Temple's bound as a function of the coupling for a perturbed oscillator on the line

A particle on the line has H = −d²/dx² + V with V = x² + gP and P = x⁴ + x (ħ²/2m = 1). E₀ is its lowest energy. Enclose E₀ by explicit functions of a small g ≥ 0.

Bounds are rounded outwards (lower ones down, upper ones up). Percentage gaps come from the rounded numbers as printed.

At g = 0, φ = e^(−x²/2) has energy 1 and the next level is 3. As
  P + 43/81 = x⁴ + x + 43/81 = (x² − 1/2)² + (x + 1/2)² + 5/162 ≥ 0
the next level stays at or above 3 − 43g/81. Averaging over the normalized φ², x is Gaussian with mean 0 and variance 1/2, so ⟨x⟩ = 0, ⟨x²⟩ = 1/2, ⟨x³⟩ = 0, ⟨x⁴⟩ = 3/4, ⟨x⁵⟩ = 0, ⟨x⁶⟩ = 15/8, ⟨x⁷⟩ = 0, ⟨x⁸⟩ = 105/16, ⟨x⁹⟩ = 0, ⟨x¹⁰⟩ = 945/32, ⟨x¹¹⟩ = 0, ⟨x¹²⟩ = 10395/64, ⟨x¹³⟩ = 0, ⟨x¹⁴⟩ = 135135/128 and ⟨x¹⁶⟩ = 2027025/256. Then
  ⟨P⟩ = ⟨x⁴ + x⟩ = 3/4
  ⟨P²⟩ = ⟨x⁸ + 2x⁵ + x²⟩ = 105/16 + 1/2 = 113/16
so for g < 648/415, Temple's inequality puts E₀ between η = 1 + 3g/4 and η − (13/2)g²/(2 − 415g/324).

The state ψ = (1 + gh)φ with h = −x⁴/8 − 3x²/8 − x/2 + 9/32 has ⟨h⟩ = 0 and cancels the first order, leaving (H − η)ψ = g²Rφ with R = (P − 3/4)h = −x⁸/8 − 3x⁶/8 − 5x⁵/8 + 3x⁴/8 − 3x³/8 − 7x²/32 + 21x/32 − 27/128. Here
  ⟨h²⟩ = ⟨x⁸/64 + 3x⁶/32 + x⁵/8 + 9x⁴/128 + 3x³/8 + 5x²/128 − 9x/32 + 81/1024⟩ = 105/1024 + 45/256 + 27/512 + 5/256 + 81/1024 = 55/128
  ⟨R⟩ = ⟨−x⁸/8 − 3x⁶/8 − 5x⁵/8 + 3x⁴/8 − 3x³/8 − 7x²/32 + 21x/32 − 27/128⟩ = −105/128 − 45/64 + 9/32 − 7/64 − 27/128 = −25/16
  ⟨hR⟩ = ⟨x¹²/64 + 3x¹⁰/32 + 9x⁹/64 + 15x⁸/256 + 15x⁷/32 + 3x⁶/32 − 39x⁵/128 + 411x⁴/1024 − 31x³/128 − 159x²/512 + 297x/1024 − 243/4096⟩ = 10395/4096 + 2835/1024 + 1575/4096 + 45/256 + 1233/4096 − 159/1024 − 243/4096 = 381/64
  ⟨R²⟩ = ⟨x¹⁶/64 + 3x¹⁴/32 + 5x¹³/32 + 3x¹²/64 + 9x¹¹/16 + 21x¹⁰/128 − 45x⁹/128 + 423x⁸/512 − x⁷/2 − 351x⁶/512 + 471x⁵/512 − 617x⁴/1024 − 33x³/256 + 1071x²/2048 − 567x/2048 + 729/16384⟩ = 2027025/16384 + 405405/4096 + 31185/4096 + 19845/4096 + 44415/8192 − 5265/4096 − 1851/4096 + 1071/4096 + 729/16384 = 61221/256
So the squared norm is N = 1 + 55g²/128, and the form of H − η is q = 381g³/64 − 25g²/16. With Δ = 2 − 415g/324, Temple's inequality reads (Δq − g⁴⟨R²⟩)/(ΔN − q) ≤ E₀ − η ≤ q/N while ΔN > q, that is
  (−25g²/8 + 72097g³/5184 − 213209g⁴/864)/(2 − 415g/324 + 155g²/64 − 269713g³/41472) ≤ E₀ − η ≤ (381g³/64 − 25g²/16)/(1 + 55g²/128)
Both sides start with the second-order term −25g²/16.

At three couplings, the last bounds on E₀ and their gap as a share of the second-order term are
g | lower | upper | numerical (uncertified) | size of that term | gap
1/45 | 1.0159312 | 1.0159606 | 1.0159532 | 0.000772 | 3.8%
1/18 | 1.03670 | 1.03787 | 1.03763 | 0.00482 | 24%
1/9 | 1.0529 | 1.0723 | 1.0692 | 0.0193 | 101%